Ising model on the honeycomb lattice, with J₁, J₂ and Y

The infinite honeycomb lattice consists of the integer points (x, y) with x − y not divisible by 3, with metric R² = x² + xy + y². Each site has a spin σ = ±1, and H = Σ J σᵢσⱼ + Σ Y σᵢσⱼσₖσₗ, counting each pair once, with couplings labelled by symmetry class. Y acts on every image of the 4-site cluster (1,0), (2,0), (0,1), (0,2) (3 per site).

class | R² | example | pairs per site
1 | 1 | (1,0) to (0,1) | 3/2
2 | 3 | (2,0) to (0,1) | 3

Bound the ground-state energy per site, E₀, for (J₁, J₂, Y) = (2, 1, 1), (−3, 1, 1), (4, −1, 2), (−3, −2, 2) and (2, 2, −1).

With spatial averages C = ⟨σᵢσⱼ⟩ and U = ⟨σᵢσⱼσₖσₗ⟩, the energy per site is E = (3/2)J₁C₁ + 3J₂C₂ + 3YU. An inequality that holds in every state of a small cluster can be averaged over all the cluster's symmetry images. That makes it a linear constraint on these moments in any configuration, periodic or not. Below, a, b, c, … are the values on a cluster's sites, in order, and brackets give the classes of their pairs. Each step adds a constraint that the last optimum violates, and minimizes E again. The steps were picked from a wider search, with the final certificate known.

For (2, 1, 1), E = 3C₁ + 3C₂ + 3U. Term by term, E ≥ −9 at the moments (C₁, C₂, U) = (−1, −1, −1).
On the triangle a (1,0), b (2,0), c (0,1) [ab, ac in class 1; bc in 2], ⟨(a+b+c)²⟩ = 3 + 4C₁ + 2C₂ ≥ 1, as the sum is odd, so L₁ = 1 + 2C₁ + C₂ ≥ 0. It was −2 at the last optimum; now linear programming gives E ≥ −6 at (0, −1, −1).
On the equilateral triangle a (2,0), b (0,1), c (1,2) [all pairs in class 2], (a+b+c)² ≥ 1 gives L₂ = 1 + 3C₂ ≥ 0. It was −2; now E ≥ −5 at (−1/3, −1/3, −1).
On a (1,0), b (2,0), c (0,1), d (0,2), add these lines, whose means follow the arrows:
  ab + cd → 2C₁
  abcd → U
Over 2⁴ states the least sum is −1, so L₃ = 1 + 2C₁ + U ≥ 0. It was −2/3; now E ≥ −4 at (0, −1/3, −1).
On the sites of L₃, add:
  ad + bc → 2C₂
  abcd → U
Over 2⁴ states the least sum is −1, so L₄ = 1 + 2C₂ + U ≥ 0. It was −2/3; now E ≥ −3 at (−1/3, −1/3, −1/3).
The certificate is E + 3 = (3/2)L₃ + (3/2)L₄, in which no term is negative. From above, a search of periodic cells suggests σ = −1 only where x + y ≡ 0 mod 2 (4-site cell). Per cell 4 of 6 and 8 of 12 pairs are antiparallel, which matches the optimum, so E₀ = −3.
Relative to the ordering energy (a uniformly random configuration’s energy minus this one’s), 3, the gap went 200%, 100%, 67%, 33%, 0, and dropping one constraint reopens it to 50% (L₃) or 33% (L₄). For general couplings the multipliers are (J₁ + 2J₂ − 4Y)/2 on L₂, 3J₁/4 on L₃ and (12Y − 3J₁)/4 on L₄. Varying J₂ alone, the proof holds for J₂ ≥ 1.

For (−3, 1, 1), E = −(9/2)C₁ + 3C₂ + 3U. With L₁ to L₄, E ≥ −15/2 at (1, 0, −1).
On the sites of L₁, (b+c−a)² ≥ 1 gives L₅ = 1 − 2C₁ + C₂ ≥ 0. It was −1; now E ≥ −21/4 at (1/2, 0, −1).
On the sites of L₃, add:
  −(ab + cd) → −2C₁
  abcd → U
Over 2⁴ states the least sum is −1, so L₆ = 1 − 2C₁ + U ≥ 0. It was −1; now E ≥ −7/2 at (1/3, −1/3, −1/3).
The certificate is E + 7/2 = (1/2)L₂ + (3/4)L₄ + (9/4)L₆. Take σ = −1 only where x − y ≡ 1, 2 mod 6 (4-site cell). Per cell 2 of 6 and 8 of 12 pairs are antiparallel, which matches the optimum, so E₀ = −7/2.
Relative to the ordering energy, 7/2, the gap went 114%, 50%, 0, and dropping one constraint reopens it to 14% (L₄) or 50% (L₆). Dropping just L₂ costs nothing. The simpler choice of σ = +1 everywhere has moments (1, 1, 1), so the certificate's nonzero terms are L₂ = 4 and L₄ = 4, and it lies (1/2)·4 + (3/4)·4 = 5 above the lower bound.

For (4, −1, 2), E = 6C₁ − 3C₂ + 6U. With L₁ to L₆, E ≥ −9 at (0, 1, −1).
On the sites of L₃, add:
  −(ad + bc) → −2C₂
  abcd → U
Over 2⁴ states the least sum is −1, so L₇ = 1 − 2C₂ + U ≥ 0. It was −2; now E ≥ −6 at (0, 0, −1).
On a (1,0), b (2,0), c (0,1), d (2,1), e (0,2), add:
  de → C₂
  abcd + abce → 2U
Over 2⁵ states the least sum is −1, so L₈ = 1 + C₂ + 2U ≥ 0. It was −1; now E ≥ −27/5 at (−1/5, 1/5, −3/5).
On the regular hexagon a (1,0), b (2,0), c (0,1), d (2,1), e (0,2), f (1,2), add:
  abcd + abce + abdf + acef + bdef + cdef → 6U
Over 2⁶ states the least sum is −2, so L₉ = 1 + 3U ≥ 0. It was −4/5; now E ≥ −5 at (−1/3, 1/3, −1/3).
The certificate is E + 5 = 3L₃ + (3/2)L₇ + (1/2)L₉. Take σ = −1 only at (2,0), (0,1), with periods (3,0), (0,3) (6-site √3×√3 cell). Per cell 6 of 9 and 6 of 18 pairs are antiparallel, which matches the optimum, so E₀ = −5.
Relative to the ordering energy, 5, the gap went 80%, 20%, 8.0%, 0, and dropping one constraint reopens it to 40% (L₃), 40% (L₇) or 8.0% (L₉). As C₁ = −1/3 + (1/2)L₃ − (1/6)L₉, any configuration within ε of E₀ has −1/3 − (1/3)ε ≤ C₁ ≤ −1/3 + (1/6)ε.

For (−3, −2, 2), E = −(9/2)C₁ − 6C₂ + 6U. With L₁ to L₉, E ≥ −11/2 at (1/3, 1/3, −1/3).
The certificate is E + 11/2 = (9/4)L₆ + 3L₇ + (1/4)L₉. Take σ = +1 only at (0,1), with periods (3,0), (0,3) (6-site √3×√3 cell). Per cell 3 of 9 and 6 of 18 pairs are antiparallel, which matches the optimum, so E₀ = −11/2.
Relative to the ordering energy, 11/2, dropping one constraint reopens the gap to 27% (L₆), 73% (L₇) or 3.6% (L₉). For general couplings the multipliers are −3J₁/4 on L₆, −3J₂/2 on L₇ and (J₁ + 2J₂ + 4Y)/4 on L₉. Varying J₂ alone, the proof holds for −5/2 ≤ J₂ ≤ 0. Below −5/2 the structure is beaten by σ = +1 everywhere, with moments (1, 1, 1). Above 0 it is beaten by σ = −1 only where x − y ≡ 1, 2 mod 6 (4-site cell), with moments (1/3, −1/3, −1/3).

For (2, 2, −1), E = 3C₁ + 6C₂ − 3U. With L₁ to L₉, E ≥ −6 at (−1/3, −1/3, 1).
On the sites of L₈, add:
  de → C₂
  −(abcd + abce) → −2U
Over 2⁵ states the least sum is −1, so L₁₀ = 1 + C₂ − 2U ≥ 0. It was −4/3; now E ≥ −4 at (−1/3, −1/3, 1/3).
The certificate is E + 4 = (3/2)L₁ + L₂ + (3/2)L₁₀. Take σ = −1 only where 4x − y ≡ 1, 2, 4, 11 mod 12 (8-site cell). Per cell 8 of 12 and 16 of 24 pairs are antiparallel, which matches the optimum, so E₀ = −4.
Relative to the ordering energy, 4, the gap went 50%, 0, and dropping one constraint reopens it to 25% (L₁), 20% (L₂) or 50% (L₁₀). The simpler choice of σ = −1 only where x + y ≡ 0 mod 2 (4-site cell) has moments (−1/3, −1/3, −1/3), so the certificate's nonzero term is L₁₀ = 4/3, and it lies (3/2)·(4/3) = 2 above the lower bound.

The searches whose results were kept took 0.7 s.